Two-electron density-matrix bounds for triplet ScCN, (4e, 6o)

The model geometry, chosen for the triplet, is linear, with these bond lengths in Å: Sc–C 2.17; C–N 1.18. H is the Coulomb Hamiltonian of 4 electrons in the 6 natural orbitals of a ³A₁ CASSCF/cc-pVDZ solution, with 15 inner orbitals (9 a₁, 3 b₁, 3 b₂) kept full. This finite model is defined by its integrals in double precision, and its lower bounds say nothing about the continuum.

Orbitals (C2v labels; main atomic weights; outer means beyond the valence shells):
1 (a₁): σ on C; C 2s 46%, C 2p 42%
2 (a₁): Sc 4sσ
3 (a₁): Sc 3dδ
4 (a₁): outer σ
5 (b₁), 6 (b₂): π*(C–N); C 2p 37%, N 2p 30%, non-valence 30%

The determinant Φ with occupations |211000⟩ and unpaired spins up lies at −852.0907 hartree. E is H's lowest triplet eigenvalue, in millihartree (mEh) from there, and −E will be called the correlation energy. How closely does each positivity condition bound E, and what does it forbid?

Energy bounds are rounded outwards (lower ones down, upper ones up). The gaps and percentages that follow come from the printed numbers, and are rounded up where marked ≤.

⟨H⟩ is linear in the one- and two-electron density matrices (the moments), so its minimum under conditions that every state obeys is a lower bound, here certified in interval arithmetic. The minimizing moments are called the optimum. With annihilators a, occupations n = a†a and their total N, ⟨B†B⟩ ≥ 0 for any linear combination B of monomials aa (D), a†a† (Q) or a†a (G). With S_z = S = 1, the sum rules are ⟨X(N↑ − 3)⟩ = ⟨X(N↓ − 1)⟩ = ⟨XS₊⟩ = 0 for X = 1 or a†a. They fix 3 ↑↑, 3 ↑↓ and 0 ↓↓ electron pairs, and 3, 15 and 10 hole pairs. The 354 distinct moments fill blocks of these sizes.
operators | A₁ | A₂ | B₁ | B₂
D, Q, ΔS_z = 0 | 18 | 2 | 8 | 8
D, Q, ΔS_z = ±1 | 6 | 1 | 4 | 4
G, ΔS_z = 0 | 36 | 4 | 16 | 16
G, ΔS_z = ±1 | 18 | 2 | 8 | 8

H couples Φ by V = 127 mEh to a function with occupations |011200⟩ that lies Δ = 1815 above it, so those two alone reach about Δ/2 − √(V² + Δ²/4) = −8.8. Full CI (27 ³A₁ functions) gives a state Ψ with the leading weights |211000⟩ 0.986, |011200⟩ 0.0045, |011020⟩ 0.0044, |011002⟩ 0.0044, |021100⟩ 0.00028 and occupations 1.972, 1.000, 1.000, 0.010, 0.009, 0.009. Ψ proves E ≤ −22.4939 and is numerically exact, so a lower bound's gap to that is its own slack. Among cheaper upper bounds, CISD (21 functions) gives −22.4937, with excitations counted by orbital occupations.

In the ladder, Pauli caps each spin orbital at one electron. An eigenvalue is the least value of a condition's mean square over B with coefficients of norm 1, and the last column has those below −10⁻⁵ of the next two conditions, at each optimum.
conditions | E ≥ | gap | gap over −E | seconds | eigenvalues
D | −514 | 491.5061 | 2185% | 0.04 | Q −1.0, G −2.3
D+Pauli | −192.5 | 170.0061 | 756% | 0.04 | Q −0.60, G −0.85
DQ | −23.491 | 0.9971 | 4.4% | 0.06 | G −0.0067
DG | −22.4940 | 0.0001 | ≤ 0.00045% | 0.09 | –
DQG | −22.4940 | 0.0001 | ≤ 0.00045% | 0.1 | –

The D+Pauli optimum violates Q, for example on orbital 1 [σ on C]. For B = a†₁↑a†₁↓, B†B = (1−n₁↑)(1−n₁↓) = 1 − n₁↑ − n₁↓ + n₁↑n₁↓ has the mean 0.014 in Ψ, but −0.517 in that optimum. In all, Q closes 99.4% of the D+Pauli gap. Imposing this inequality alone gives E ≥ −87.7, or 62% of the gain from Q.

The DQ optimum violates G, for example on orbitals 2 [Sc 4sσ] and 3 [Sc 3dδ]. For B = a†₂↑a₃↓, B†B = (1−n₂↑)n₃↓ = n₃↓ − n₂↑n₃↓ has the rounded mean 0.000 in Ψ, but −0.004 in that optimum. In all, G closes 99.99% of the DQ gap. Imposing this inequality alone gives E ≥ −23.115, or 38% of the gain from G. All of G on these 2 orbitals gives E ≥ −23.033, or 46% of that gain.

The optima's moments, here and above, are uncertified. In this selection, n with no arrow counts both spins, and S is an orbital's spin.
rounded mean of | Ψ | DQG | DQ
n₁ | 1.972 | 1.972 | 1.973
n₂ | 1.000 | 1.000 | 0.999
n₃ | 1.000 | 1.000 | 1.000
n₄ | 0.010 | 0.010 | 0.010
n₅, n₆ | 0.009 | 0.009 | 0.009
a†₄↑a†₄↓a₁↓a₁↑ | −0.067 | −0.067 | −0.071
a†₅↑a†₅↓a₁↓a₁↑ | −0.066 | −0.066 | −0.070
a†₅↑a†₅↓a₄↓a₄↑ | 0.005 | 0.005 | 0.005
S₂·S₃ | 0.250 | 0.250 | 0.240

So −22.4940 ≤ E ≤ −22.4939.